Local energies for Rydberg atoms with blockade on a ring of eight sites

The bonds ⟨ij⟩ are 1–2, 1–8, 2–3, 3–4, 4–5, 5–6, 6–7, 7–8. Each atom is 0 or 1 (excited, at energy δ), and bonded atoms are never both excited. Each allowed flip has amplitude −g. Enclose the lowest eigenvalue E₀ for
  (a) g = 3; δ = 1
  (b) g = 2; δ = 1
  (c) g = 2; δ = −3

Bounds are rounded outwards (lower ones down, upper ones up). Percentages come from the rounded numbers as printed.

(a) No off-diagonal element is positive, so by Perron–Frobenius some ground state is nonnegative and has every symmetry. Up to the site permutations (1 2 3 4 5 6 7 8) and (1 3)(4 8)(5 7), the amplitudes (with their weights) are ψ₁ on 00000000 (1), ψ₂ on 10000000 (8), ψ₃ on 10100000 (8), ψ₄ on 10010000 (8), ψ₅ on 10001000 (4), ψ₆ on 10101000 (8), ψ₇ on 10100100 (8), ψ₈ on 10101010 (2). The weight w counts the configurations that share an amplitude. H is symmetric for the squared norm Σ wψ², and ⟨H⟩ = Σ wψ(Hψ)/Σ wψ². On the amplitudes, H acts as
  (Hψ)₁ = −24ψ₂
  (Hψ)₂ = −3ψ₁ + ψ₂ − 6ψ₃ − 6ψ₄ − 3ψ₅
  (Hψ)₃ = −6ψ₂ + 2ψ₃ − 6ψ₆ − 3ψ₇
  (Hψ)₄ = −6ψ₂ + 2ψ₄ − 6ψ₇
  (Hψ)₅ = −6ψ₂ + 2ψ₅ − 6ψ₆
  (Hψ)₆ = −6ψ₃ − 3ψ₅ + 3ψ₆ − 3ψ₈
  (Hψ)₇ = −3ψ₃ − 6ψ₄ + 3ψ₇
  (Hψ)₈ = −12ψ₆ + 4ψ₈
The row sums are −24, −17, −13, −10, −10, −9, −6, −8, so E₀ ≥ −24 (Gershgorin).

For any positive ψ, the lowest level is a weighted average of the entry-by-entry ratios Hψ/ψ, as the overlap of ψ with that nonnegative ground state shows. So the least ratio is a lower bound (Barta), while ⟨H⟩ is an upper bound. ψ = (5, 3, 2, 2, 2, 2, 1, 2) gives Hψ = (−72, −42, −29, −20, −26, −18, −15, −16), with ratios −14.4, −14, −14.5, −10, −13, −9, −15, −8. The least gives E₀ ≥ −15, and ⟨H⟩ = (−360 − 1008 − 464 − 320 − 208 − 288 − 120 − 64)/(25 + 72 + 32 + 32 + 16 + 32 + 8 + 8) = −944/75 ≤ −12.5866.

ψ = (20, 11, 7, 6, 7, 5, 4, 4) gives Hψ = (−264, −148, −94, −78, −82, −60, −45, −44), with ratios of about −13.2, −13.45, −13.43, −13, −11.71, −12, −11.25, −11. The least gives E₀ ≥ −148/11 ≥ −13.4546, and ⟨H⟩ = (−5280 − 13024 − 5264 − 3744 − 2296 − 2400 − 1440 − 352)/(400 + 968 + 392 + 288 + 196 + 200 + 128 + 32) = −8450/651 ≤ −12.9800.

Hence −13.4546 ≤ E₀ ≤ −12.9800, a gap of 3.7% of the trial energy's depth below the best unsymmetrized configuration (at 0). Numerically (uncertified) E₀ ≈ −13.0223, so the lower bound has 91% of the slack.

(b) Now
  (Hψ)₁ = −16ψ₂
  (Hψ)₂ = −2ψ₁ + ψ₂ − 4ψ₃ − 4ψ₄ − 2ψ₅
  (Hψ)₃ = −4ψ₂ + 2ψ₃ − 4ψ₆ − 2ψ₇
  (Hψ)₄ = −4ψ₂ + 2ψ₄ − 4ψ₇
  (Hψ)₅ = −4ψ₂ + 2ψ₅ − 4ψ₆
  (Hψ)₆ = −4ψ₃ − 2ψ₅ + 3ψ₆ − 2ψ₈
  (Hψ)₇ = −2ψ₃ − 4ψ₄ + 3ψ₇
  (Hψ)₈ = −8ψ₆ + 4ψ₈
The row sums are −16, −11, −8, −6, −6, −5, −3, −4, so E₀ ≥ −16.

ψ = (5, 3, 2, 2, 2, 2, 1, 2) gives Hψ = (−48, −27, −18, −12, −16, −10, −9, −8), with ratios −9.6, −9, −9, −6, −8, −5, −9, −4. The least gives E₀ ≥ −48/5 = −9.6, and ⟨H⟩ = (−240 − 648 − 288 − 192 − 128 − 160 − 72 − 32)/(25 + 72 + 32 + 32 + 16 + 32 + 8 + 8) = −352/45 ≤ −7.8222.

ψ = (19, 10, 6, 5, 6, 4, 3, 3) gives Hψ = (−160, −84, −50, −42, −44, −30, −23, −20), with ratios of about −8.42, −8.4, −8.33, −8.4, −7.33, −7.5, −7.67, −6.67. The least gives E₀ ≥ −160/19 ≥ −8.4211, and ⟨H⟩ = (−3040 − 6720 − 2400 − 1680 − 1056 − 960 − 552 − 120)/(361 + 800 + 288 + 200 + 144 + 128 + 72 + 18) ≤ −8.2187.

Hence −8.4211 ≤ E₀ ≤ −8.2187, a gap of 2.5% of the trial energy's depth below the best unsymmetrized configuration (at 0). Numerically E₀ ≈ −8.2398, so the lower bound has 90% of the slack.

(c) Now
  (Hψ)₁ = −16ψ₂
  (Hψ)₂ = −2ψ₁ − 3ψ₂ − 4ψ₃ − 4ψ₄ − 2ψ₅
  (Hψ)₃ = −4ψ₂ − 6ψ₃ − 4ψ₆ − 2ψ₇
  (Hψ)₄ = −4ψ₂ − 6ψ₄ − 4ψ₇
  (Hψ)₅ = −4ψ₂ − 6ψ₅ − 4ψ₆
  (Hψ)₆ = −4ψ₃ − 2ψ₅ − 9ψ₆ − 2ψ₈
  (Hψ)₇ = −2ψ₃ − 4ψ₄ − 9ψ₇
  (Hψ)₈ = −8ψ₆ − 12ψ₈
The row sums are −16, −15, −16, −14, −14, −17, −15, −20, so E₀ ≥ −20.

ψ = (3, 3, 3, 2, 3, 4, 2, 6) gives Hψ = (−48, −41, −50, −32, −46, −66, −32, −104), with ratios of about −16, −13.67, −16.67, −16, −15.33, −16.5, −16, −17.33. The least gives E₀ ≥ −52/3 ≥ −17.3334, and ⟨H⟩ = (−144 − 984 − 1200 − 512 − 552 − 2112 − 512 − 1248)/(9 + 72 + 72 + 32 + 36 + 128 + 32 + 72) = −7264/453 ≤ −16.0353.

ψ = (5, 5, 7, 4, 6, 10, 4, 18) gives Hψ = (−80, −81, −110, −60, −96, −166, −66, −296), with ratios of about −16, −16.2, −15.71, −15, −16, −16.6, −16.5, −16.44. The least gives E₀ ≥ −83/5 = −16.6, and ⟨H⟩ = (−400 − 3240 − 6160 − 1920 − 2304 − 13280 − 2112 − 10656)/(25 + 200 + 392 + 128 + 144 + 800 + 128 + 648) ≤ −16.2563.

Hence −16.6 ≤ E₀ ≤ −16.2563, a gap of 8.1% of the trial energy's depth below the best unsymmetrized configuration (at −12). Numerically E₀ ≈ −16.2888, so the lower bound has 91% of the slack.